Consistent marginals for the spin-1 Heisenberg chain with single-ion anisotropy and a three-spin term

Each site n ∈ ℤ has a spin Sₙ of length 1 (ħ = 1), and

H = Σₙ [Sₙ·Sₙ₊₁ + 0.25 [(Sᶻₙ)² + SˣₙSᶻₙ₊₁Sˣₙ₊₂ + SʸₙSᶻₙ₊₁Sʸₙ₊₂]].

Bound the ground-state energy per site, e, by requiring a cluster's density matrix to look translation invariant.

Gaps and percentages come from the printed, rounded numbers, unless stated otherwise.

On S₁S₂S₃, sharing each term equally among its copies gives

K = (1/2) (S₁·S₂ + S₂·S₃) + (1/12) [(Sᶻ₁)² + (Sᶻ₂)² + (Sᶻ₃)²] + (1/4) (Sˣ₁Sᶻ₂Sˣ₃ + Sʸ₁Sᶻ₂Sʸ₃),

whose translates add up to H. The lowest sectors of K begin at −1.367 for total Sᶻ = −1 (6 states), −1.414401 for 0 (7) and −1.285 for 1 (6). The lowest is a root of 864λ⁴ + 432λ³ − 1350λ² − 295λ + 48. So e ≥ −1.41441 (bounds are verified and rounded outwards). Averaged over translations, the true state has the same reduced density matrix (marginal) on S₁S₂ and S₂S₃, and minimizing ⟨K⟩ under that condition raises the bound to −1.3623. To see what matters, each row below requires one more operator to have the same mean on all its copies in the cluster. Each was picked for its gain and simplicity, from up to 13 tried at that step.

operator | copies' means in the previous optimal density matrix | e ≥ | part of the full gain so far | lost if only this row is dropped (from unrounded values)
(Sᶻₙ)² | 0.41, 0.60, 0.41 | −1.3815 | 63% | 34%
Sᶻₙ | −0.35, 0.09, −0.35 | −1.3723 | 81% | 15%
Sᶻₙ(Sᶻₙ₊₁)² | −0.034, 0.012 | −1.36521 | 94% | 4%
(Sᶻₙ)²Sᶻₙ₊₁ | −0.002, −0.025 | −1.3630 | 99% | 4%

The multipliers of these conditions add terms that cancel between translates. Rounded, they give the certificate

K′ = 0.5 S₁·S₂ + 0.5 S₂·S₃ − 0.025 (Sᶻ₁)² + 0.3 (Sᶻ₂)² − 0.025 (Sᶻ₃)² + 0.25 (Sˣ₁Sᶻ₂Sˣ₃ + Sʸ₁Sᶻ₂Sʸ₃) + 0.16 Sᶻ₁ − 0.32 Sᶻ₂ + 0.16 Sᶻ₃ − 0.195 Sᶻ₁(Sᶻ₂)² + 0.195 Sᶻ₂(Sᶻ₃)² + 0.195 (Sᶻ₁)²Sᶻ₂ − 0.195 (Sᶻ₂)²Sᶻ₃.

On |1, −1, −1⟩, |0, 0, −1⟩, |0, −1, 0⟩, |−1, 1, −1⟩, |−1, 0, 0⟩, |−1, −1, 1⟩ the matrix is [[0.18, 0.5, −0.25, 0, 0, 0], [0.5, −0.185, 0.5, 0.5, 0, 0], [−0.25, 0.5, 0.62, 0, 0.5, −0.25], [0, 0.5, 0, −0.61, 0.5, 0], [0, 0, 0.5, 0.5, −0.185, 0.5], [0, 0, −0.25, 0, 0.5, 0.18]]. The lowest sectors of K′ begin at −1.36434 for total Sᶻ = −1, −1.362 for 0 and −1.361 for 1. So e ≥ −1.3644. The last row's −1.3630 uses the multipliers before rounding, and the full −1.3623 uses all the conditions, in separate certificates.

Matrix-product states of bond dimension χ give e ≤ −1.207 (χ = 2), −1.231 (χ = 4), −1.243 (χ = 8) and −1.244 (χ = 16 to 32). The best product state found has −0.886, so the correlation energy is about 0.358. The table's three lower bounds impose no condition, equal means for the terms of H, and equal marginals. The gap from the third to −1.244 is given relative to the correlation energy.

cluster | states | no condition | terms of H | marginals | gap | time
S₁S₂S₃ | 27 | −1.41441 | −1.3815 | −1.3623 | 33% | 0.08 s
S₁…S₄ | 81 | −1.399 | −1.352 | −1.341 | 27% | 0.1 s
S₁…S₅ | 243 | −1.331 | −1.295 | −1.282 | 11% | 0.5 s

Hence −1.282 ≤ e ≤ −1.244. The lower bound comes from the marginals on S₁…S₅, by a separate certificate that is not printed. On S₁…S₅, operators outside H close 25% of the gap left at −1.295.

uncertified mean | optimum on 3 spins | on 5 | trial state
Sₙ·Sₙ₊₁ | −1.468 | −1.416 | −1.381
(Sᶻₙ)² | 0.571 | 0.576 | 0.590
SˣₙSᶻₙ₊₁Sˣₙ₊₂ + SʸₙSᶻₙ₊₁Sʸₙ₊₂ | −0.149 | −0.038 | −0.046
Sᶻₙ | −0.069 | −0.021 | −0.032
Sᶻₙ(Sᶻₙ₊₁)² | −0.015 | −0.003 | −0.006
(Sᶻₙ)²Sᶻₙ₊₁ | −0.015 | −0.003 | −0.006

The optimum has entropy 1.42 bits on S₁S₂S₃ but 1.80 on S₁S₂, a drop that no translation-invariant state can have. On S₁…S₅ the drop is 0.52 bits.

With coefficient g on O = SˣₙSᶻₙ₊₁Sˣₙ₊₂ + SʸₙSᶻₙ₊₁Sʸₙ₊₂, equal marginals within S₁…S₅ and freshly optimized trial states with χ ≤ 16 give:

g | e ≥ | e ≤ | product state | gap | ⟨O⟩ at the optimum | in the trial state
0.125 | −1.280 | −1.242 | −0.881 | 11% | −0.001 | −0.001
0.25 | −1.282 | −1.244 | −0.886 | 11% | −0.038 | −0.046
0.375 | −1.292 | −1.253 | −0.895 | 11% | −0.138 | −0.095
0.5 | −1.313 | −1.268 | −0.907 | 12% | −0.203 | −0.138
0.75 | −1.382 | −1.312 | −0.941 | 19% | −0.308 | −0.212